Branching on symmetry in a 2-RDM bound: the π electrons of the cyclopentadienyl radical with its C5–H10 bond stretched to 2.35 Å

The cyclopentadienyl radical (C₅H₅, SMILES C1=CC=C[CH]1, with its heavy atoms numbered from the left), with its C5–H10 bond stretched from 1.08 to 2.35 Å. Bond lengths in Å: C1–C2, C3–C4 1.36; C2–C3 1.46; C4–C5, C1–C5 1.42. We keep 5 electrons in 5 delocalized ROHF/6-31G* orbitals of the doublet, named by their main parts, and freeze the other 30. Filled in the mean field: 1 = p(C1) + p(C2) + p(C3) + p(C4) + p(C5), 2 = p(C1) + p(C2) − p(C3) − p(C4). Half filled: 3 = p(C2) + p(C3) − p(C5). Empty: 4 = p(C1) − p(C2) − p(C3) + p(C4) − p(C5), 5 = p(C1) − p(C2) + p(C3) − p(C4).

H = Σ h_pq E_pq + ½ Σ (pq|rs)(E_pq E_rs − δ_qr E_ps), where E_pq = a_p†a_q + b_p†b_q, and a and b annihilate up and down electrons. Our bounds are for this finite model, defined by these rounded integrals, with h_pq = h_qp, (pq|rs) = (qp|rs) = (rs|pq) and all others zero. All energies are in millihartree.
h11 = −1705, h22 = −1520, h33 = −1490, h44 = −1229, h55 = −1224, h13 = 21, h14 = 1, h25 = −9, h34 = 31
(11|11) = 343, (11|22) = 334, (11|33) = 325, (11|44) = 336, (11|55) = 350, (22|22) = 346, (22|33) = 296, (22|44) = 338, (22|55) = 343, (33|33) = 377, (33|44) = 351, (33|55) = 312, (44|44) = 387, (44|55) = 324, (55|55) = 404
(12|12) = 95, (13|13) = 79, (14|14) = 47, (15|15) = 52, (23|23) = 20, (24|24) = 68, (25|25) = 73, (34|34) = 80, (35|35) = 51, (45|45) = 77
(11|13) = 10, (11|25) = −7, (11|34) = −10, (22|13) = 6, (22|14) = 28, (22|25) = 14, (22|34) = −21, (33|13) = −36, (33|14) = −33, (33|25) = −3, (33|34) = 54, (44|13) = −44, (44|14) = 17, (44|25) = 41, (44|34) = 36, (55|13) = 54, (55|14) = −9, (55|25) = −44, (55|34) = −51
(12|15) = −4, (12|23) = 7, (12|24) = 57, (12|35) = −58, (12|45) = 81, (13|14) = −13, (13|25) = −58, (13|34) = −67, (14|25) = 44, (14|34) = −15, (15|23) = −30, (15|24) = 38, (15|35) = 27, (15|45) = −4, (23|24) = −18, (23|35) = −17, (23|45) = 7, (24|35) = −15, (24|45) = 51, (25|34) = 30, (35|45) = −54

We want a narrow window on the energy E of the lowest doublet. Does symmetry help more than further positivity conditions? The variational 2-RDM (two-electron reduced density matrix) lower bound, or bootstrap, is a semidefinite program. Its unknowns are the one- and two-body moments (expectation values), and it minimizes ⟨H⟩ under conditions that the true state meets. The moments that it finds, the minimizer, need not be those of any state. They can be taken real, and averaged over spin rotations and the changes of orbitals' signs that leave H unchanged. For an open shell, averaging over rotations makes the program smaller but the bound weaker. We start with the sum rules ⟨N⟩ = 5, ⟨E_pq N⟩ = 5⟨E_pq⟩ and ⟨S²⟩ = ¾, and with ⟨O†O⟩ ≥ 0 for every O that removes two electrons (the P condition), adds two (Q) or moves one (G). Our plan from the start is to branch on a symmetry. In the first step we compare that with some cheap conditions, and then we set a target for the gap. At each later step we try further conditions, going on to larger ones, up to a limit, if none gains much. We shortlist them by their results, and from that list keep the cheapest that meets the target, or else the cheapest that gains at least half as much as the best.

For orbital 1, say, α1 = a1†a1, β1 = b1†b1, α1′ = 1 − α1, n1 = E11, m1 = 2 − n1, q1 = n1 − 1, S1 is its spin, and z1, s1 and d1 project on zero, single and double occupation. A configuration lists the number of electrons in each orbital. The upper bound comes from a trial state, here the lowest doublet eigenvector, at −5019.154. Its main configurations, with their weights rounded down, are 22100 90.4%, 12110 1.7%, 21101 1.4%, 11111 1.4%, 11201 1.2%, 20120 0.86%. Numbers are computed in floating point unless they are called proved. Proved bounds are rounded outwards. Unproved energies and gains can be off by 1 in their last digit, as we round them so that they add up. Working uses the printed numbers, an expectation value given without working uses the unrounded moments, and a 0 may be a small number rounded.

Step 1. P, Q and G give −5033.901, which leaves a gap of 14.747. We show a few of the moments, rounded, in units of 10⁻³. We mostly pick ones that differ a lot from the trial state's, or that a test below depends on.
moment | meaning | trial state | minimizer
m2 | holes in orbital 2 | 93 | 177
q3 | excess electrons in orbital 3 | 16 | 76
s3 | orbital 3 singly occupied | 973 | 918
n4n5 | electrons in orbital 4 times electrons in orbital 5 | 22 | 81
E41 | an electron from orbital 1 to orbital 4 | 2 | −16
E54² | a pair from orbital 4 to orbital 5 | 20 | 34
E42E53 | electrons from orbital 2 to orbital 4 and from orbital 3 to orbital 5 | 63 | 166
Against the trial state, the minimizer changes the terms of H that move no electrons by +14.14. Among the others, it saves most on moving two electrons from orbitals 2 and 3 to orbitals 4 and 5 (−6.45), then an electron from orbital 1 to orbital 4 (−5.30), then two electrons from orbitals 1 and 2 to orbitals 3 and 5 (−2.58).

To find the numbered tests, we scan thousands of simple inequalities at the minimizer, and pick a few that it breaks, favouring short ones with a large estimated gain.

(1) An orbital that is empty or doubly occupied acts as a spin ½ (Anderson's pseudospin), which adding a pair flips. W = ¼[(n4 − 1)(n5 − 1) + (E45² + E54²)] is a product of the pseudospins of orbitals 4 and 5. It is ¼ or −¾ if neither is singly occupied, and otherwise 0. So W ≤ ¼(1 − s4).
⟨¼(1 − s4) − W⟩ = ⟨¼ n5 + ½ d4 − ¼ n4n5 − ½ E54²⟩ = ¼(81) + ½(26) − ¼(81) − ½(34) = −4, which is impossible. The trial state gives 9.

Erdahl's T1 condition is ⟨O†O + OO†⟩ ≥ 0 for any sum O of products of three annihilators. The three-body terms cancel. T2 is like T1, but for products of a creator followed by two annihilators. Braces limit O to some orbitals. Three sets in braces give the orbitals for each of O's three factors. Doublet or quartet limits O to that spin. We can ask that a few orbitals have a positive reduced density matrix, with only the electron numbers and spins that the other orbitals can complete. Its higher moments are new unknowns, shared with any other condition on those orbitals.
A condition's cost is its number of Lagrange multipliers: one for an equation or inequality, and r(r + 1)/2 for each spin block with r rows, which makes 1000 for P, Q and G. Its least eigenvalue is that of its matrix at the current minimizer, in the moments' units, with a row for each distinct product of operators. Its gain is the rise in the bound when we add it and solve again. A density matrix has a row for each allowed state. Higher moments are chosen to make the least eigenvalue as large as possible, even where kept conditions share them.
To search for good orbitals for a type of condition, we estimate the gains of many choices, solve with up to three of the most promising, and list the best. Other candidates may just take the orbitals of a numbered test. In all we solve with 13 conditions, and list 5.
condition | cost | least eigenvalue | gain
density matrix of {4,5} | 15 | −2.3 | 0.210
(1) for every choice of orbitals | 20 | – | 0.217
quartet T2 on {3,4,5} | 45 | −4.4 | 0.242
T2 on {3,4}†{5}{1,3,4} | 99 | −12 | 0.624
T1 on {3}{1,3,4}{2,3,4,5} | 135 | −16 | 3.850

Now consider symmetry. Every term of H changes the number of electrons in {2,5} by an even amount, so an eigenstate can be taken to have a definite parity there, which is that of the number of singly occupied orbitals.
{2,5} is even in the trial state, which requires −s2 + s5 = 0. The minimizer has ⟨−s2 + s5⟩ = −124 + 21 = −103, which shows that it mixes in the other parity.

We can add the density matrix of such a set with both parities, or branch: solve once with only its even states and once with only its odd ones, and take the lower of the two bounds.
orbitals | both parities | even | odd | gain
{2,5} | −5033.901 | −5032.053 | −5001.708 | 1.848
As planned, we branch on {2,5}, which gains less than the best of the conditions above, even though we put a low cap on their cost. Adding all of T1 instead would gain 10.395 at a cost of 875. The odd branch is already above the trial state, so only the even one needs more work, and its gap is 12.899. We set a target of 1. From now on, a density matrix keeps only the states that can occur in that branch.

Step 2. The unit is now 10⁻⁴.
moment | meaning | trial state | minimizer
m2n4 | holes in orbital 2 times electrons in orbital 4 | 692 | 1212
n4n5 | electrons in orbital 4 times electrons in orbital 5 | 220 | 750
S2·S3 | spin correlation of orbital 2 and orbital 3 | −115 | 124
S4·S5 | spin correlation of orbital 4 and orbital 5 | −97 | 23
E42² | a pair from orbital 2 to orbital 4 | −1781 | −2592

The negative eigenvalues of the whole T1 matrix, over spin orbitals, add up to −3274 in those units, with most weight on products of the orbitals 124 (16%), 234 (14%), 235 (10%) and 135 (9%). Those of T2 add up to −13185, led by 4†35 (5%), 5†14 (4%), 5†24 (4%) and 5†34 (4%).

(2) W = ¼[(n4 − 1)(n5 − 1) + (E45² + E54²)] is a product of the pseudospins of orbitals 4 and 5. It is ¼ or −¾ if neither is singly occupied, and otherwise 0. So W ≤ ¼(1 − s5).
⟨¼(1 − s5) − W⟩ = ⟨¼ n4 + ½ d5 − ¼ n4n5 − ½ E54²⟩ = ¼(788) + ½(223) − ¼(750) − ½(312) = −35, which is impossible. The trial state gives 83.

(3) X = α1′ + α2′ − α4 takes integer values, so X(X − 1) ≥ 0.
⟨½X(X − 1)⟩ = ⟨α4 + α1′α2′ − α1′α4 − α2′α4⟩ = 394 + 93 − 201 − 315 = −29, which is impossible. The trial state gives 79. Mixing in 29/108 ≈ 27% of the trial state would repair it, so alone it can close at most that much of the gap.

T2′ extends T2 by letting each of its two squares add its own single annihilators, on any of the same orbitals, to O. A triangle inequality says that the probabilities of an occupation pattern on three spin orbitals and of its opposite have a nonnegative sum.
We solve with 16 conditions, and list 11.
condition | cost | least eigenvalue | gain
(3) alone | 1 | – | 0.048
density matrix of {4,5} | 15 | −17 | 0.131
(2) for every choice of orbitals | 20 | – | 0.135
T1 on {2,3,4} | 37 | −74 | 0.445
T2 on {4,5} | 39 | −28 | 0.042
quartet T1 | 55 | −98 | 1.883
quartet T2 on {4,5}†{1,4,5}{3,4,5} | 78 | −55 | 0.487
T2′ on {4,5} | 81 | −56 | 0.101
density matrix of {1,2,4} | 97 | −6.7 | 0.478
T1 on {3}{1,3,4}{2,3,4,5} | 135 | −161 | 3.131
all triangle inequalities | 240 | −29 | 0.048
We keep quartet T1, and the gap falls to 11.016.

Step 3.
moment | meaning | trial state | minimizer
m2n4 | holes in orbital 2 times electrons in orbital 4 | 692 | 1270
S2·S3 | spin correlation of orbital 2 and orbital 3 | −115 | 83
S4·S5 | spin correlation of orbital 4 and orbital 5 | −97 | 12
E42² | a pair from orbital 2 to orbital 4 | −1781 | −2602
E51E32 | electrons from orbital 1 to orbital 5 and from orbital 2 to orbital 3 | 177 | 407

The negative eigenvalues of T1 add up to −2250, led by 234 (14%), 235 (11%), 135 (9%) and 124 (8%). Those of T2 add up to −10527, led by 4†25 (6%), 5†24 (4%), 5†25 (4%) and 4†35 (4%).

(4) This tests the amplitude for moving an electron from orbital 3 to orbital 4 with the T1 operators u = a2b3a4, v = a2a4b4, w = a2a5b5 and x = b2a3a4, writing (u,v) for ⟨u†v + vu†⟩.
(u,u) = ⟨α2β3α4 + α2′β3′α4′⟩ = ⟨α2′ − α2′β3 − α2′α4 + β3α4⟩ = 531 − 324 − 329 + 221 = 99
(v,v) = ⟨α2α4β4 + α2′α4′β4′⟩ = ⟨α2′ − α2′α4 − α2′β4 + α4β4⟩ = 531 − 329 − 305 + 268 = 165
(w,w) = ⟨α2α5β5 + α2′α5′β5′⟩ = ⟨α2′ − α2′α5 − α2′β5 + α5β5⟩ = 531 − 342 − 285 + 253 = 157
(x,x) = ⟨β2α3α4 + β2′α3′α4′⟩ = ⟨β2′ − β2′α3 − β2′α4 + α3α4⟩ = 531 − 324 − 305 + 157 = 59
(u,v) = ⟨b4†b3α2′ − b4†b3α4⟩ = −66 − 12 = −78
(u,w) = ⟨−a5†b5†b3a4⟩ = 54
(u,x) = ⟨−a2†b3†b2a3⟩ = 56
(v,w) = ⟨a5†b5†b4a4⟩ = 131
(v,x) = ⟨a2†b4†b2a3⟩ = 64
(w,x) = 0
For O = u + v − w − x, (O,O) = 99 + 165 + 157 + 59 + 2(−78) − 2(54) − 2(56) − 2(131) − 2(64) + 2(0) = −286, which is impossible. The trial state gives 479. So alone it can close at most 286/765 ≈ 37% of the gap.

We solve with 12 conditions, and list 7.
condition | cost | least eigenvalue | gain
(4) alone | 1 | – | 0.522
T1 on {2,3,4} | 37 | −76 | 0.434
T1 on {2}{4,5}{3,4,5} | 42 | −74 | 0.601
density matrix of {1,3,4} | 49 | −41 | 2.032
quartet T2 on {2,4}†{1,4,5}{2,4,5} | 78 | −36 | 0.151
T1 on {3}{1,3,4}{2,3,4,5} | 135 | −157 | 2.671
all triangle inequalities | 240 | 4.0 | 0.000
We keep the density matrix of {1,3,4}, and the gap falls to 8.984.

Step 4.
moment | meaning | trial state | minimizer
z2 | orbital 2 empty | 243 | 372
m2n5 | holes in orbital 2 times electrons in orbital 5 | 825 | 1174
S2·S3 | spin correlation of orbital 2 and orbital 3 | −115 | 80
S4·S5 | spin correlation of orbital 4 and orbital 5 | −97 | −13
E42² | a pair from orbital 2 to orbital 4 | −1781 | −2377
Against the trial state, the minimizer changes the terms of H that move no electrons by +4.65. Among the others, it saves most on moving a pair from orbital 2 to orbital 4 (−4.06), then two electrons from orbitals 1 and 2 to orbitals 3 and 5 (−3.42), then an electron from orbital 1 to orbital 4 (−2.55).

The negative eigenvalues of T1 add up to −1747, led by 234 (15%), 235 (14%), 135 (9%) and 145 (7%). Those of T2 add up to −7854, led by 4†25 (6%), 5†25 (5%), 2†23 (5%) and 2†25 (4%).

(5) This tests the amplitude for moving an electron from orbital 2 to orbital 5 with the T1 operators u = a2b3a5, v = b2a3a5, w = b2a4a5 and x = a3a5b5.
(u,u) = ⟨α2β3α5 + α2′β3′α5′⟩ = ⟨α2′ − α2′β3 − α2′α5 + β3α5⟩ = 73
(v,v) = ⟨β2α3α5 + β2′α3′α5′⟩ = ⟨β2′ − β2′α3 − β2′α5 + α3α5⟩ = 96
(w,w) = ⟨β2α4α5 + β2′α4′α5′⟩ = ⟨β2′ − β2′α4 − β2′α5 + α4α5⟩ = 111
(x,x) = ⟨α3α5β5 + α3′α5′β5′⟩ = ⟨1 − α3 − α5 − β5 + α3α5 + α3β5 + α5β5⟩ = 4828
(u,v) = ⟨−a2†b3†b2a3⟩ = 53
(u,w) = ⟨−a4†b2†b3a2⟩ = −40
(u,x) = ⟨−a3†b5†b3a2⟩ = −422
(v,w) = ⟨−a4†a3β2′ + a4†a3α5⟩ = 91
(v,x) = ⟨−b5†b2 + b5†b2α3 + b5†b2α5⟩ = 313
(w,x) = ⟨a3†b5†b2a4⟩ = 62
For O = 7u − 6v + 5w + x, (O,O) = 49(73) + 36(96) + 25(111) + 4828 − 84(53) + 70(−40) + 14(−422) − 60(91) − 12(313) + 10(62) = −7120, which is impossible. The trial state gives 11474.

(6) W = 3 S1·S2 − 5 S2·S3 vanishes unless orbital 2 has an unpaired electron. If only orbital 1 has one too, W ≥ −9/4, and if only 3 has, W ≥ −5/4. If both have, W is −½ in the quartet and −3 or 4 in the doublets. So W ≥ −3 s2.
⟨3 s2 + 3 S1·S2 − 5 S2·S3⟩ = 3(247) + 3(−173) − 5(80) = −178, which is impossible. The trial state gives 1387. So alone it can close at most 178/1565 ≈ 11% of the gap.

We solve with 25 conditions, and list 12. From a long list like this one we also drop some at random, but never the best of all.
condition | cost | least eigenvalue | gain
(6) alone | 1 | – | 0.061
(5) with any coefficients | 10 | −66 | 0.590
quartet T1 on {1,2,3,4} | 10 | 44 | 0.000
T2 on {2}†{3}{2,5} | 13 | −65 | 0.204
quartet T2 on {2,5}†{1,5}{2,5} | 21 | −8.0 | 0.026
T1 on {5}{2,5}{3,4} | 24 | −77 | 0.735
density matrix of {2,3,5} | 35 | −30 | 1.325
density matrix of {1,2,3} | 97 | −7.3 | 0.438
T2′ on {2,5}†{3}{2,5} | 115 | −142 | 0.910
T1 on {2,3,4,5} | 220 | −104 | 1.798
T1 on {4,5}{3,4,5}{1,2,4,5} | 281 | −106 | 2.510
T2 on {2,5}†{3,5}{2,3,4} | 308 | −149 | 1.251
We keep the density matrix of {2,3,5}, and the gap falls to 7.659.

Step 5.
moment | meaning | trial state | minimizer
m2n5 | holes in orbital 2 times electrons in orbital 5 | 825 | 1090
n4n5 | electrons in orbital 4 times electrons in orbital 5 | 220 | 710
S4·S5 | spin correlation of orbital 4 and orbital 5 | −97 | −3
E42² | a pair from orbital 2 to orbital 4 | −1781 | −2290
E51E32 | electrons from orbital 1 to orbital 5 and from orbital 2 to orbital 3 | 177 | 502

The negative eigenvalues of T1 add up to −1413, led by 135 (10%), 235 (9%), 335 (9%) and 145 (9%). Those of T2 add up to −6701, led by 4†25 (5%), 4†35 (4%), 5†25 (4%) and 5†24 (4%).

(7) This tests the amplitude for moving two electrons from orbitals 1 and 4 to orbitals 2 and 5 with the T1 operators u = a2a5b5, v = a1a4b5, w = a1b4a5 and x = a1a2b3.
(u,u) = ⟨α2α5β5 + α2′α5′β5′⟩ = ⟨α2′ − α2′α5 − α2′β5 + α5β5⟩ = 151
(v,v) = ⟨α1α4β5 + α1′α4′β5′⟩ = ⟨α1′ − α1′α4 − α1′β5 + α4β5⟩ = 120
(w,w) = ⟨α1β4α5 + α1′β4′α5′⟩ = ⟨α1′ − α1′β4 − α1′α5 + β4α5⟩ = 143
(x,x) = ⟨α1α2β3 + α1′α2′β3′⟩ = ⟨β3 + α1′α2′ − α1′β3 − α2′β3⟩ = 4760
(u,v) = ⟨a2†a5†a4a1⟩ = −85
(u,w) = ⟨−a2†b5†b4a1⟩ = 123
(u,x) = ⟨−a5†b5†b3a1⟩ = 321
(v,w) = ⟨−a4†b5†b4a5⟩ = −2
(v,x) = ⟨a4†b5†b3a2⟩ = 270
(w,x) = ⟨−a5†b4†b3a2⟩ = 77
For O = 12u + 9v − 8w − x, (O,O) = 144(151) + 81(120) + 64(143) + 4760 + 216(−85) − 192(123) − 24(321) − 144(−2) − 18(270) + 16(77) = −7644, which is impossible. The trial state gives 14940. So alone it can close at most 7644/22584 ≈ 34% of the gap.

We solve with 14 conditions, and list 8.
condition | cost | least eigenvalue | gain
(7) alone | 1 | – | 0.224
(7) with any coefficients | 10 | −26 | 0.233
density matrix of {1,3,4,5} | 213 | −9.2 | 3.212
T1 on {1,2,3,5} | 220 | −94 | 0.909
all triangle inequalities | 240 | 14 | 0.000
T1 on {4,5}{3,4,5}{1,2,4,5} | 281 | −57 | 1.291
T2 on {4,5}†{1,2}{2,4,5} | 308 | −64 | 0.489
T2′ on {4,5}†{1,2}{4,5} | 336 | −62 | 0.454
We keep the density matrix of {1,3,4,5}, and the gap falls to 4.447.

Step 6.
moment | meaning | trial state | minimizer
s3 | orbital 3 singly occupied | 9732 | 9786
S1·S2 | spin correlation of orbital 1 and orbital 2 | −175 | −243
S2·S3 | spin correlation of orbital 2 and orbital 3 | −115 | −45
E42E53 | electrons from orbital 2 to orbital 4 and from orbital 3 to orbital 5 | 632 | 1064
E51E32 | electrons from orbital 1 to orbital 5 and from orbital 2 to orbital 3 | 177 | 460

The negative eigenvalues of T1 add up to −642, led by 235 (12%), 335 (10%), 145 (10%) and 124 (8%). Those of T2 add up to −2388, led by 2†14 (5%), 2†23 (5%), 3†14 (4%) and 5†25 (4%).

(8) This tests the amplitude for moving two electrons from orbitals 1 and 2 to orbitals 3 and 5 with the T1 operators u = a3b3a5, v = a2a3b4, w = a1b2a3 and x = b1a2a3.
(u,u) = ⟨α3β3α5 + α3′β3′α5′⟩ = ⟨1 − α3 − β3 − α5 + α3β3 + α3α5 + β3α5⟩ = 75
(v,v) = ⟨α2α3β4 + α2′α3′β4′⟩ = ⟨α2′ − α2′α3 − α2′β4 + α3β4⟩ = 207
(w,w) = ⟨α1β2α3 + α1′β2′α3′⟩ = ⟨α3 + α1′β2′ − α1′α3 − β2′α3⟩ = 4761
(x,x) = ⟨β1α2α3 + β1′α2′α3′⟩ = ⟨α3 + β1′α2′ − β1′α3 − α2′α3⟩ = 4780
(u,v) = ⟨a5†b3†b4a2⟩ = 71
(u,w) = ⟨−a5†b3†b2a1⟩ = −377
(u,x) = ⟨a5†b3†b1a2⟩ = 524
(v,w) = ⟨−a2†b4†b2a1⟩ = 29
(v,x) = ⟨−b4†b1α2′ + b4†b1α3⟩ = 241
(w,x) = ⟨−a1†b2†b1a2⟩ = −162
For O = 12u − 3v + w − x, (O,O) = 144(75) + 9(207) + 4761 + 4780 − 72(71) + 24(−377) − 24(524) − 6(29) + 6(241) − 2(−162) = −2936, which is impossible. The trial state gives 4153.

We solve with 10 conditions, and list 6.
condition | cost | least eigenvalue | gain
T1 on {3}{2,3}{1,4,5} | 51 | −28 | 0.234
quartet T2 on {1,2}†{1,3,4}{2,3,4} | 78 | −8.6 | 0.022
density matrix of {1,2,3,5} | 216 | −5.0 | 2.246
T1 on {1,2,3,5} | 220 | −41 | 0.395
T1 on {4,5}{3,4,5}{1,2,4,5} | 281 | −20 | 0.352
T2 on {1,5}†{2,3}{1,3,5} | 308 | −15 | 0.064
We keep the density matrix of {1,2,3,5}, and the gap falls to 2.201.

We stop here, at our limit of six steps.

The bound falls short of the target. Without branching, the same additions and the density matrix of {2,5} with both parities would leave 2.903. For comparison, the even branch would leave 3.667 with all of T1 at a cost of 875, or 0.689 with all of T2′ at a cost of 10455.

For the member of the multiplet with Sz = S, which S₊ annihilates, instead of the average over rotations, P, Q and G alone would cost 2795 and leave an energy gap of 6.162.

For the conditions that we kept, the Lagrange multipliers write H as a constant plus terms with nonnegative expectation values (a sum-of-squares certificate, too long to print). Rounding them and the trial state, checking in exact arithmetic and rounding the result outwards proves that the odd branch is at least −5001.709, and that −5021.356 ≤ E ≤ −5019.153.
Evaluating the certificate in the trial state shows where the remaining gap is, rounded so as to add up: 0.136 in P, 0.244 in Q, 1.189 in G, 0.333 in quartet T1, 0.115 in the density matrix of {1,3,4,5} and 0.184 in the density matrix of {1,2,3,5}. The other conditions have under 0.001 each.